Barta bounds for the 3pσ level of KF²⁷⁺ at R = 0.4

An electron in ℝ³ has H = −½Δ − 19/r_A − 9/r_B in atomic units, with A and B fixed 0.4 apart. With ξ = (r_A+r_B)/0.4 and η = (r_B−r_A)/0.4, 3pσ is f(ξ)g(η), where f has one node and g has one node. We enclose its energy E without any integral.

Bounds are rounded outwards (lower ones down, upper ones up). Gaps come from the printed bounds.

For E = −(25/2)p², 2r_Ar_B(H−E) acts on fg as the sum of
X = −(ξ²−1)∂² − 2ξ∂ + p²(ξ²−1) − 11.2ξ and Y = −(1−η²)∂² + 2η∂ + p²(1−η²) − 4η.
X's second eigenvalue α and Y's second β grow with p and cancel at 3pσ, so α + β ≥ 0 at some p proves E ≥ −(25/2)p². Barta's inequality, applied between the nodes, keeps them within the ranges of Xf/f and Yg/g for trial functions with the right numbers of nodes. These ratios have poles unless Xf and Yg vanish at the nodes.

From below, take p = 1.79, t = (ξ−1)/(ξ+1) in [0,1), and f = (ξ+1)^(2.13) e^(−1.79ξ)h(t). Then Xf/f has the term (3.58×3.13 − 11.2)ξ ≥ 0.0054, and the rest is −9.7554 − 4.5369t − [t(1−t)²h″ + (1 − 4.9t − 3.26t²)h′]/h. Put h = (t−0.188)exp(∫v dt) with v = ℓ + (t−0.188)(−0.02), where ℓ ≈ 0.1469 has the least degree that makes Xf vanish at 0.188. That makes the rest
−4.5869 + 0.0511t + 0.0308t² − 0.0404t³ + 0.0068t⁴ − 0.0004t⁵,
which runs from −4.5869 at t = 0 to −4.5390 at 1. Adding the ξ term's 0.0054, α ≥ −4.582.
Put g = (η−0.67)exp(∫v dη) with v = ℓ + (η−0.67)(0.4 − 0.16η), where ℓ ≈ 1.2158 has the least degree that makes Yg vanish at 0.67. Then Yg/g = 3.2041 − 4η − 3.2041η² − (1−η²)(1.4054 + 0.6414η − 0.0460η² − 0.1623η³ + 0.0256η⁴) + 2η(0.9478 + 0.5072η − 0.16η²) − (−2.8291 − 2.7515η − 0.8η² + 0.32η³), the last bracket coming from differentiating the factor (η−0.67). That is
4.6278 + 0.0056η + 0.0618η² + 0.1637η³ − 0.0716η⁴ − 0.1623η⁵ + 0.0256η⁶,
whose turning and end values are 4.6365 at η = −1, 4.6094 at −0.78, 4.6278 at −0.18, 4.6276 at −0.06, 4.6798 at 0.79 and 4.6505 at 1. So β ≥ 4.609, α + β ≥ 0.027, and E ≥ −(25/2)(1.79)² ≥ −40.06. Here and below, coefficients are shown rounded, but each step and value uses the exact ones.

From above, take p = 1.783, and f = (ξ+1)^(2.14) e^(−1.783ξ)h(t). Then Xf/f has the term (3.566×3.14 − 11.2)ξ ≤ −0.00276, and the rest is −9.7712 − 4.5796t − [t(1−t)²h″ + (1 − 4.852t − 3.28t²)h′]/h. Put h = (t−0.1893)exp(∫v dt) with v = ℓ + (t−0.1893)(−0.02), where ℓ ≈ 0.1448 has the least degree that makes Xf vanish at 0.1893. That makes the rest
−4.6372 + 0.0033t + 0.0307t² − 0.0399t³ + 0.0067t⁴ − 0.0004t⁵,
whose turning and end values are −4.6372 at t = 0, −4.6318 at 0.65 and −4.6367 at 1. Adding the ξ term's −0.00276, α ≤ −4.634.
Put g = (η−0.668)exp(∫v dη) with v = ℓ + (η−0.668)(0.4 − 0.15η), where ℓ ≈ 1.2063 has the least degree that makes Yg vanish at 0.668. Then Yg/g = 3.1791 − 4η − 3.1791η² − (1−η²)(1.3820 + 0.6394η − 0.0315η² − 0.1501η³ + 0.0225η⁴) + 2η(0.9391 + 0.5002η − 0.15η²) − (−2.8116 − 2.7125η − 0.8η² + 0.3η³)
= 4.6086 − 0.0488η + 0.0349η² + 0.1895η³ − 0.0540η⁴ − 0.1501η⁵ + 0.0225η⁶,
whose turning and end values are 4.6213 at η = −1, 4.6056 at −0.83, 4.6219 at −0.37, 4.6012 at 0.26, 4.6235 at 0.80 and 4.6026 at 1. So β ≤ 4.624, α + β ≤ −0.01, and E ≤ −(25/2)(1.783)² ≤ −39.738.

At p = 1.79, α's floor −4.582 becomes −6.43 with the node 0.188 at 0.178, −5.09 with the node 0.188 at 0.198 and −4.581 without the coefficient −0.02. At p = 1.79, β's floor 4.609 becomes 3.45 with the node 0.67 at 0.62, 4.09 with the node 0.67 at 0.72, 3.30 without the coefficient 0.4 and 4.10 without the coefficient −0.16. A floor can rise here because the certificate's numbers were rounded. Without (ξ+1)^(2.13), Xf/f would fall like −7.62ξ and give no bound.

Tuning p, the nodes and the polynomials in the two exponents, of the listed degrees in t and η, gives these bounds on E. It starts from a fit to the finite-difference results below. The slack is how far the floors lie under α and β at the true p.
degrees | lower | upper | gap/(−E) | slack under α, β | time
1, 1 | −45.9 | −37.3 | 22% | 0.008, 1 | 0.2 s
1, 2 | −40.7 | −39.2 | 3.8% | 0.008, 0.2 | 0.1 s
2, 3 | −39.857 | −39.798 | 0.15% | 0.0007, 0.007 | 80 ms
2, 4 | −39.857 | −39.798 | 0.15% | 0.0007, 0.007 | 0.1 s
3, 5 | −39.8357 | −39.8259 | 0.025% | 3×10⁻⁶, 0.001 | 90 ms
4, 7 | −39.83174 | −39.83112 | 0.0016% | <10⁻⁶, 0.0001 | 0.1 s
5, 9 | −39.831371 | −39.831352 | 4.8×10⁻⁵% | <10⁻⁶, 2×10⁻⁶ | 0.2 s

Finite differences, uncertified, give E ≈ −39.8314 and α = −β ≈ −4.617, with f vanishing at t ≈ 0.189 and g vanishing at η ≈ 0.668.